Two-dimensional He in a trap, odd under reflection: a lower bound from the local energy, built term by term

Electrons 1 and 2 move in the xy plane around a fixed nucleus of charge 2. Their distances from it are a and b, and from each other u, and ∇ acts on the coordinates of both. A harmonic trap of frequency 0.2 pulls both towards the nucleus. E is the lowest level with orbital angular momentum 0 whose spatial wave function is odd under y → −y. In atomic units
  H = −∇²/2 + V, with V = −2/a − 2/b + 1/u + a²/50 + b²/50.
A large variational calculation gives E ≈ −1.12462 (computed). The task is to prove a lower bound without a basis set.

Use Hylleraas's coordinates s = a + b, t = a − b and u. Let p = ab, and let c = (a² + b² − u²)/(2ab) be the cosine of the angle at the nucleus. So V = 1/u − 2s/p + s²/100 + t²/100, and the configurations are |t| ≤ u ≤ s. The Cartesian coordinates x₁, y₁, x₂, y₂ are measured from the nucleus. The lowest state is unique and has no nodes beyond those that its symmetry forces, so it is χ times a function of s, t and u that is even in t, where χ = x₁y₂ − y₁x₂. As ∇²χ = 0, ∇²(χf) = χΔf, where Δf = ∇²f + 2∇χ·∇f/χ. Then
  |∇s|² = 2, |∇t|² = 2, |∇u|² = 2, ∇s·∇t = 0, ∇s·∇u = s(1 − c)/u, ∇t·∇u = t(1 + c)/u, Δs = 3s/p, Δt = −3t/p, Δu = 6/u.

The local energy of φ = χ exp(−S) is
  W = Hφ/φ = V + ΔS/2 − |∇S|²/2.
For any state ψ of this form, integration by parts gives ⟨ψ|H − W|ψ⟩ = ∫|∇ψ − ψ∇φ/φ|²/2 ≥ 0, so E ≥ inf W (Barta's inequality). Here S must be finite inside the region. It may have cusps, but no kink across a surface, which would add a delta function to W. W is concave in the coefficients of S, so optimizing them is a convex problem with one constraint for each configuration, and only a few constraints are active. Adding a multiple of f to S changes W at the rate Δf/2 − ∇S·∇f. It can raise the best bound by at most its coefficient times the sum of these rates, weighted by the active constraints' Lagrange multipliers. Limits are for ε → 0⁺. Where W diverges, the constraint is that its leading coefficient is not negative, and the rates are those of that coefficient. The rates use the printed coefficients. Multipliers and optimized values are only computed. The multipliers add up to 1, apart from those where W diverges, and negligible ones are left out. “Proved” means that W ≥ the bound, with its denominators cleared, was verified rigorously for all configurations by Bernstein subdivision. Proved bounds are rounded down, and the gaps and their percentages come from the bounds and E as printed.

Start with S = αs + βu + γ(a² + b²), for which
  W = (3β + 1)/u + 8γ − β² + (3α − 4)s/(2p) + s²/100 + t²/100 − (α + γa + γb)² − (γa − γb)² − βs(1 − c)(α + γa + γb)/u − βt(1 + c)(γa − γb)/u.
With γ = −0.02, β = −0.09 and α = 1.4, E ≥ −1.258 is proved, which leaves a gap of 0.13 to the computed E.
At the optimum, the active constraints are:
  (1) s = 3.1, t = 0, u = 3.1 (in line on opposite sides of the nucleus): multiplier 0.51
  (2) s = 3.37, t = 2.25, u = 2.25 (in line on the same side of the nucleus): multiplier 0.49
Constraint (1) lies on s = u, t = 0, where
  W = (6α + 3β − 7)/u + 8γ + u²/100 − (α + β + γu)².

Each new term comes from a scan of simple ones, with constants sized from the variational wave function. Every candidate in turn is added, with all the coefficients roughly optimized, and one is picked by how much of the gap it closes, with a penalty for a long Δf. The other candidates shown are sampled afterwards, favouring those that gain, but leaving out any that beat it or nearly tie. Pairs of the candidates shown are tried too, though some may be skipped. A pair is kept only if it looks clearly better than those tried that include the term picked and have no tiny coefficient. The search also tries dropping a term that it added earlier, or changing any constant in it. These tries are reported only when they are adopted.

Round 1. About 100 candidates are tried for a term δf, including these:
  f = t⁴/s², Δf = 24t²/s² + 12t⁴/s⁴ − 18t⁴/(s²p).
  f = t⁴/(10 + s)³, Δf = 24t²/(10 + s)³ − 12t⁴/(p(10 + s)³) − 9st⁴/(p(10 + s)⁴) + 24t⁴/(10 + s)⁵.
  f = t²/u, Δf = −2t²(3 + 2c)/u³ + 4/u − 6t²/(up).
  f = ln(20 + s + u), Δf = 6/(u(20 + s + u)) + 3s/(p(20 + s + u)) − 4/(20 + s + u)² − 2s(1 − c)/(u(20 + s + u)²).
  f = t⁴/s³, Δf = 24t²/s³ + 24t⁴/s⁵ − 21t⁴/(s³p).
  f = ln(20 + u²), Δf = 16/(20 + u²) − 8u²/(20 + u²)².
With all the coefficients optimized again:
  f | rates at (1), (2) | weighted sum | best δ | bound
  t⁴/s² | 0, −1.7 | −0.83 | −0.0094 | −1.247
  t⁴/(10 + s)³ | 0, −0.011 | −0.0054 | −2.6 | −1.243
  t²/u | 0.65, −5.4 | −2.3 | −0.052 | −1.178
  ln(20 + s + u) | −0.086, 0.081 | −0.0042 | −5.6 | −1.242
  t⁴/s³ | 0, −0.26 | −0.13 | −0.025 | −1.251
  ln(20 + u²) | −0.30, 0.34 | 0.014 | 0.42 | −1.251
Keep t²/u, so that S = αs + βu + γ(a² + b²) + δt²/u.
With δ = −0.052, γ = 0.02, β = −0.12 and α = 1.244, E ≥ −1.179 is proved, which leaves a gap of 0.054.
At the optimum, the active constraints are:
  (1) s = 3.28, t = 1.39, u = 2.43 (84° apart as seen from the nucleus): multiplier 1
  (2) s = ε, t = 0, u = ε (both at the nucleus, in line on opposite sides of the nucleus): εW → 6α + 3β + 2δ − 7, multiplier 0.044

Round 2. About 100 candidates are tried for a term ηf, including these:
  f = t²/(10 + s), Δf = 4/(10 + s) − 6t²/(p(10 + s)) − 3st²/(p(10 + s)²) + 4t²/(10 + s)³.
  f = ln(2 + u²), Δf = 16/(2 + u²) − 8u²/(2 + u²)².
  f = u²/(10 + s²), Δf = 16/(10 + s²) − 8s²(1 − c)/(10 + s²)² − 4u²/(10 + s²)² − 6s²u²/(p(10 + s²)²) + 16s²u²/(10 + s²)³.
  f = u²/(s + u), Δf = 16/(s + u) − 4s(1 − c)/(s + u)² − 14u/(s + u)² − 3su²/(p(s + u)²) + 4su(1 − c)/(s + u)³ + 8u²/(s + u)³.
  f = t²/(3 + s), Δf = 4/(3 + s) − 6t²/(p(3 + s)) − 3st²/(p(3 + s)²) + 4t²/(3 + s)³.
With all the coefficients optimized again:
  f | rates at (1), (2) | weighted sum | best η | bound
  t²/(10 + s) | −0.016, 0 | −0.016 | −0.044 | −1.177
  ln(2 + u²) | −0.21, 0 | −0.21 | −0.19 | −1.160
  u²/(10 + s²) | 0.029, 0 | 0.029 | 0.17 | −1.174
  u²/(s + u) | 0.035, 0.75 | 0.068 | 0.16 | −1.169
  t²/(3 + s) | −0.015, 0 | −0.015 | no gain (meaning under about 1% of what is left to gain)
Keep ln(2 + u²), so that S = αs + βu + γ(a² + b²) + δt²/u + η ln(2 + u²).
With η = −0.18, δ = −0.05, γ = 0.02, β = −0.018 and α = 1.254, E ≥ −1.162 is proved, which leaves a gap of 0.037.
At the optimum, the active constraints are:
  (1) s = 3.32, t = 1.45, u = 2.22 (69° apart as seen from the nucleus): multiplier 0.71
  (2) s = 4.2, t = 0, u = 4.2 (in line on opposite sides of the nucleus): multiplier 0.2
  (3) s = 0.87, t = 0, u = 0.87 (in line on opposite sides of the nucleus): multiplier 0.09

Round 3. About 90 candidates are tried for a term ζf, including these:
  f = ln(0.3 + s − u), Δf = −6/(u(0.3 + s − u)) + 3s/(p(0.3 + s − u)) − 4/(0.3 + s − u)² + 2s(1 − c)/(u(0.3 + s − u)²).
  f = u/(1 + s)², Δf = 6/(u(1 + s)²) − 4s(1 − c)/(u(1 + s)³) − 6su/(p(1 + s)³) + 12u/(1 + s)⁴.
  f = ln(10 + s²), Δf = 4/(10 + s²) + 6s²/(p(10 + s²)) − 8s²/(10 + s²)².
  f = t⁴/s².
  f = s², Δf = 4 + 6s²/p.
  f = t²/(s + u), Δf = 4/(s + u) − 6t²/(p(s + u)) − 2t²(5 + 2c)/(u(s + u)²) − 3st²/(p(s + u)²) + 4st²(1 − c)/(u(s + u)³) + 8t²/(s + u)³.
With all the coefficients optimized again:
  f | rates at (1), (2), (3) | weighted sum | best ζ | bound
  ln(0.3 + s − u) | −1.0, 2.4, 11 | 0.76 | 0.0047 | −1.158
  u/(1 + s)² | 0.050, 0.0037, −1.1 | −0.063 | −0.086 | −1.155
  ln(10 + s²) | −0.10, −0.34, 0.91 | −0.057 | −0.23 | −1.152
  t⁴/s² | 1.7, 0, 0 | 1.2 | no gain
  s² | −0.0016, −6.9, 10 | −0.48 | no gain
  t²/(s + u) | −0.074, 0.24, 1.1 | 0.094 | 0.040 | −1.156
Keep ln(10 + s²), so that S = αs + βu + γ(a² + b²) + δt²/u + η ln(2 + u²) + ζ ln(10 + s²).
With ζ = −0.2, η = −0.17, δ = −0.055, γ = 0.027, β = −0.025 and α = 1.29, E ≥ −1.154 is proved, which leaves a gap of 0.029.
At the optimum, the active constraints are:
  (1) s = 3.42, t = 1.69, u = 2.47 (75° apart as seen from the nucleus): multiplier 0.63
  (2) s = 1.59, t = 0, u = 1.23 (101° apart as seen from the nucleus): multiplier 0.23
  (3) s = 5.2, t = 0, u = 4.8 (135° apart as seen from the nucleus): multiplier 0.14
Constraint (2) lies on t = 0, where
  W = 2(3α − 4)/s + (3β + 2δ + 1)/u + 8γ + s²/100 + 14ζ/(10 + s²) − 4ζs²/(10 + s²)² + 8η/(2 + u²) − 4ηu²/(2 + u²)² − (s² − u²)(β + 2ηu/(2 + u²))²/s² − (α + βu/s + γs + 2ζs/(10 + s²) + 2ηu²/(s(2 + u²)))².

Round 4. About 90 candidates are tried for a term κf, including these:
  f = t²/(20 + s + u), Δf = 4/(20 + s + u) − 6t²/(p(20 + s + u)) − 2t²(5 + 2c)/(u(20 + s + u)²) − 3st²/(p(20 + s + u)²) + 4st²(1 − c)/(u(20 + s + u)³) + 8t²/(20 + s + u)³.
  f = s².
  f = u²/(30 + s²), Δf = 16/(30 + s²) − 8s²(1 − c)/(30 + s²)² − 4u²/(30 + s²)² − 6s²u²/(p(30 + s²)²) + 16s²u²/(30 + s²)³.
  f = su, Δf = 2s(4 − c)/u + 3su/p.
  f = su²/(5 + s² + t²).
  f = t²u/s², Δf = 2t²(3 + 4c)/(s²u) + 4u/s² + 12t²u/s⁴ − 12t²u/(s²p).
  f = ln(20 + u²).
With all the coefficients optimized again:
  f | rates at (1), (2), (3) | weighted sum | best κ | bound
  t²/(20 + s + u) | −0.056, 0.088, 0.067 | −0.0057 | no gain
  s² | 0.545, 6.55, −12.9 | 0.044 | no gain
  u²/(30 + s²) | 0.047, 0.098, −0.20 | 0.024 | 0.26 | −1.1482
  su | 0.85, 4.5, −14 | −0.39 | no gain
  su²/(5 + s² + t²) | 0.35, 0.84, −2.2 | 0.11 | 0.047 | −1.1489
  t²u/s² | 0.22, 0.97, 0.36 | 0.41 | 0.0025 | −1.1515
  ln(20 + u²) | 0.061, 0.16, −0.39 | 0.021 | 0.49 | −1.1462
Keep ln(20 + u²), so that S = αs + βu + γ(a² + b²) + δt²/u + η ln(2 + u²) + ζ ln(10 + s²) + κ ln(20 + u²).
With κ = 0.5, ζ = −0.3, η = −0.05, δ = −0.056, γ = 0.025, β = −0.193 and α = 1.322, E ≥ −1.147 is proved, which leaves a gap of 0.022.
At the optimum, the active constraints are:
  (1) s = 3.43, t = 1.82, u = 2.71 (87° apart as seen from the nucleus): multiplier 0.66
  (2) s = 1.7, t = 0, u = 1 (72° apart as seen from the nucleus): multiplier 0.19
  (3) s = 4.5, t = 0, u = 3.7 (111° apart as seen from the nucleus): multiplier 0.15

Round 5. The term ln(2 + u²) now adds little, as the others alone can reach −1.1469.
Drop it, so that S = αs + βu + γ(a² + b²) + δt²/u + ζ ln(10 + s²) + κ ln(20 + u²).
With κ = 0.6, ζ = −0.4, δ = −0.058, γ = 0.025, β = −0.242 and α = 1.353, E ≥ −1.148 is proved, which leaves a gap of 0.023.
At the optimum, the active constraints are:
  (1) s = 3.32, t = 1.72, u = 2.67 (92° apart as seen from the nucleus): multiplier 0.7
  (2) s = 1.64, t = 0, u = 0.89 (66° apart as seen from the nucleus): multiplier 0.15
  (3) s = 4.6, t = 1.2, u = 3.3 (88° apart as seen from the nucleus): multiplier 0.1
  (4) s = 4.9, t = 0, u = 3.5 (91° apart as seen from the nucleus): multiplier 0.05

Round 6. About 90 candidates are tried for a term ηf, including these:
  f = t²u/s².
  f = t²/(2 + s + u), Δf = 4/(2 + s + u) − 6t²/(p(2 + s + u)) − 2t²(5 + 2c)/(u(2 + s + u)²) − 3st²/(p(2 + s + u)²) + 4st²(1 − c)/(u(2 + s + u)³) + 8t²/(2 + s + u)³.
  f = st²/(5 + s² + t²), Δf = 4s/(5 + s² + t²) − 3st²/(p(5 + s² + t²)) − 32st²/(5 + s² + t²)² − 6s³t²/(p(5 + s² + t²)²) + 6st⁴/(p(5 + s² + t²)²) + 16s³t²/(5 + s² + t²)³ + 16st⁴/(5 + s² + t²)³.
  f = t²/(1 + u), Δf = 4/(1 + u) − 6t²/(p(1 + u)) − 2t²(5 + 2c)/(u(1 + u)²) + 4t²/(1 + u)³.
  f = s².
  f = t²/(10 + u), Δf = 4/(10 + u) − 6t²/(p(10 + u)) − 2t²(5 + 2c)/(u(10 + u)²) + 4t²/(10 + u)³.
  f = t²/(s + u).
With all the coefficients optimized again:
  f | rates at (1), (2), (3), (4) | weighted sum | best η | bound
  t²u/s² | −0.184, 0.662, 0.334, 0.292 | 0.019 | no gain
  t²/(2 + s + u) | −0.23, 0.44, 0.16, 0.19 | −0.070 | −0.085 | −1.1433
  st²/(5 + s² + t²) | −0.51, 0.43, 0.17, 0.34 | −0.26 | −0.024 | −1.1431
  t²/(1 + u) | −0.50, 1.1, 0.34, 0.44 | −0.13 | −0.055 | −1.1415
  s² | 1.9, 6.2, −8.7, −11 | 0.84 | 0.0047 | −1.1448
  t²/(10 + u) | −0.16, 0.18, 0.098, 0.15 | −0.068 | −0.079 | −1.1440
  t²/(s + u) | −0.27, 0.79, 0.21, 0.24 | −0.038 | −0.071 | −1.1452
Keep t²/(1 + u), so that S = αs + βu + γ(a² + b²) + δt²/u + ζ ln(10 + s²) + κ ln(20 + u²) + ηt²/(1 + u).
With η = −0.05, κ = 0.6, ζ = −0.3, δ = −0.027, γ = 0.026, β = −0.243 and α = 1.3114, E ≥ −1.1419 is proved, which leaves a gap of 0.017.

In all, S = 1.3114s − 0.243u + 0.026(a² + b²) − 0.027t²/u − 0.3 ln(10 + s²) + 0.6 ln(20 + u²) − 0.05t²/(1 + u)
gives E ≥ −1.1419. The gap is 13% of the first one. Optimized, all the terms give −1.1415, and leaving out one that was added earlier would give:
  without t²/u: −1.146
  without ln(10 + s²): −1.169
  without ln(20 + u²): −1.165